Consistent marginals for the spin-1 XYZ chain with a three-spin term

Each site n ∈ ℤ has a spin Sₙ of length 1 (ħ = 1), and

H = Σₙ [−SˣₙSˣₙ₊₁ − 0.5 SʸₙSʸₙ₊₁ − 1.5 SᶻₙSᶻₙ₊₁ + SˣₙSᶻₙ₊₁Sˣₙ₊₂ + SʸₙSᶻₙ₊₁Sʸₙ₊₂].

Bound the ground-state energy per site, e, by requiring a cluster's density matrix to look translation invariant.

Gaps and percentages come from the printed, rounded numbers, unless stated otherwise.

On S₁S₂S₃, sharing each term equally among its copies gives

K = −(1/2) (Sˣ₁Sˣ₂ + Sˣ₂Sˣ₃) − (1/4) (Sʸ₁Sʸ₂ + Sʸ₂Sʸ₃) − (3/4) (Sᶻ₁Sᶻ₂ + Sᶻ₂Sᶻ₃) + Sˣ₁Sᶻ₂Sˣ₃ + Sʸ₁Sᶻ₂Sʸ₃,

whose translates add up to H. The sectors of K begin at −1.732 for even parity of the number of steps down from all spins up and −1.9295 for odd. So e ≥ −1.930 (bounds are verified and rounded outwards). Averaged over translations, the true state has the same reduced density matrix (marginal) on S₁S₂ and S₂S₃, and minimizing ⟨K⟩ under that condition raises the bound to −1.700. To see what matters, each row below requires one more operator to have the same mean on all its copies in the cluster. Each was picked for its gain and simplicity, from up to 13 tried at that step. Any last rows that gained almost nothing are left out.

operator | copies' means in the previous optimal density matrix | e ≥ | part of the full gain so far
(Sᶻₙ)² | 0.53, 0.91, 0.53 | −1.713 | 94%
Sᶻₙ | −0.611, −0.647, −0.611 | −1.705 | 98%

The multipliers of these conditions add terms that cancel between translates. Rounded, they give the certificate

K′ = −0.5 Sˣ₁Sˣ₂ − 0.5 Sˣ₂Sˣ₃ − 0.25 Sʸ₁Sʸ₂ − 0.25 Sʸ₂Sʸ₃ − 0.75 Sᶻ₁Sᶻ₂ − 0.75 Sᶻ₂Sᶻ₃ + Sˣ₁Sᶻ₂Sˣ₃ + Sʸ₁Sᶻ₂Sʸ₃ − 0.3 (Sᶻ₁)² + 0.6 (Sᶻ₂)² − 0.3 (Sᶻ₃)² + 0.2 Sᶻ₁ − 0.4 Sᶻ₂ + 0.2 Sᶻ₃.

The sectors of K′ begin at −1.580 for even parity and −1.7074 for odd. So e ≥ −1.708. The last row's −1.705 uses the multipliers before rounding, and the full −1.700 uses all the conditions, in separate certificates.

On S₁…S₄, equal shares give −1.6849, and equal marginals on S₁S₂S₃ and S₂S₃S₄ give −1.6628.

operator | copies' means in the previous optimal density matrix | e ≥ | part of the full gain so far | lost if only this row is dropped (from unrounded values)
Sᶻₙ | −0.62, −0.75, −0.75, −0.62 | −1.6673 | 80% | 2%
SˣₙSˣₙ₊₁ | 0.449, 0.397, 0.449 | −1.6638 | 95% | 18%
(Sᶻₙ)²(Sᶻₙ₊₁)² | 0.482, 0.485, 0.482 | −1.6637 | 96% | 3%
(Sᶻₙ)² | 0.734, 0.731, 0.731, 0.734 | −1.6631 | 99% | 3%

Rounded, the multipliers of these conditions give

K″ = −0.25 Sˣ₁Sˣ₂ − 0.5 Sˣ₂Sˣ₃ − 0.25 Sˣ₃Sˣ₄ − 0.15 Sʸ₁Sʸ₂ − 0.2 Sʸ₂Sʸ₃ − 0.15 Sʸ₃Sʸ₄ − 0.5 Sᶻ₁Sᶻ₂ − 0.5 Sᶻ₂Sᶻ₃ − 0.5 Sᶻ₃Sᶻ₄ + 0.5 (Sˣ₁Sᶻ₂Sˣ₃ + Sʸ₁Sᶻ₂Sʸ₃) + 0.5 (Sˣ₂Sᶻ₃Sˣ₄ + Sʸ₂Sᶻ₃Sʸ₄) + 0.1 Sᶻ₁ − 0.1 Sᶻ₂ − 0.1 Sᶻ₃ + 0.1 Sᶻ₄ − 0.2 (Sᶻ₁)²(Sᶻ₂)² + 0.4 (Sᶻ₂)²(Sᶻ₃)² − 0.2 (Sᶻ₃)²(Sᶻ₄)² + 0.2 (Sᶻ₁)² − 0.2 (Sᶻ₂)² − 0.2 (Sᶻ₃)² + 0.2 (Sᶻ₄)².

The sectors of K″ begin at −1.634 for even parity and −1.6637 for odd. So e ≥ −1.6637. The last row's −1.6631 uses the multipliers before rounding, and the full −1.6628 uses all the conditions, in separate certificates.

Matrix-product states of bond dimension χ give e ≤ −1.612 (χ = 2) and −1.616 (χ = 4 to 32). The best product state found has −1.60993, so the correlation energy is about 0.00607. The table's three lower bounds impose no condition, equal means for the terms of H, and equal marginals. The gap from the third to −1.616 is given relative to the correlation energy.

cluster | states | no condition | terms of H | marginals | gap | time
S₁S₂S₃ | 27 | −1.930 | −1.930 | −1.700 | 14× | 0.4 s
S₁…S₄ | 81 | −1.6849 | −1.6636 | −1.6628 | 771% | 0.07 s
S₁…S₅ | 243 | −1.668 | −1.643 | −1.643 | 445% | 2 s

Hence −1.643 ≤ e ≤ −1.616. The lower bound comes from the marginals on S₁…S₅, by a separate certificate that is not printed. On S₁…S₅, operators outside H add nothing to the digits of −1.643.

uncertified mean | optimum on 3 spins | on 5 | trial state
SˣₙSˣₙ₊₁ | 0.469 | 0.389 | 0.422
SʸₙSʸₙ₊₁ | 0.211 | 0.063 | 0.009
SᶻₙSᶻₙ₊₁ | 0.319 | 0.546 | 0.566
SˣₙSᶻₙ₊₁Sˣₙ₊₂ + SʸₙSᶻₙ₊₁Sʸₙ₊₂ | −0.646 | −0.403 | −0.341
(Sᶻₙ)² | 0.656 | 0.770 | 0.781
Sᶻₙ | −0.646 | −0.755 | −0.754

The optimum has entropy under 0.01 bits on S₁S₂S₃ but 0.93 on S₁S₂, a drop that no translation-invariant state can have. On S₁…S₅ the drop is 0.78 bits.

With coefficient g on O = SˣₙSᶻₙ₊₁Sˣₙ₊₂ + SʸₙSᶻₙ₊₁Sʸₙ₊₂, equal marginals within S₁…S₄ and freshly optimized trial states with χ ≤ 16 give:

g | e ≥ | e ≤ | product state | gap | ⟨O⟩ at the optimum | in the trial state
0.25 | −1.5236 | −1.5181 | −1.5000 | 30% | −0.022 | −0.007
0.5 | −1.5311 | −1.5211 | −1.5000 | 47% | −0.041 | −0.021
1 | −1.6628 | −1.616 | −1.60993 | 771% | −0.490 | −0.341
1.5 | −1.909 | −1.809 | −1.781 | 357% | −0.493 | −0.415
2 | −2.156 | −2.025 | −1.963 | 211% | −0.494 | −0.444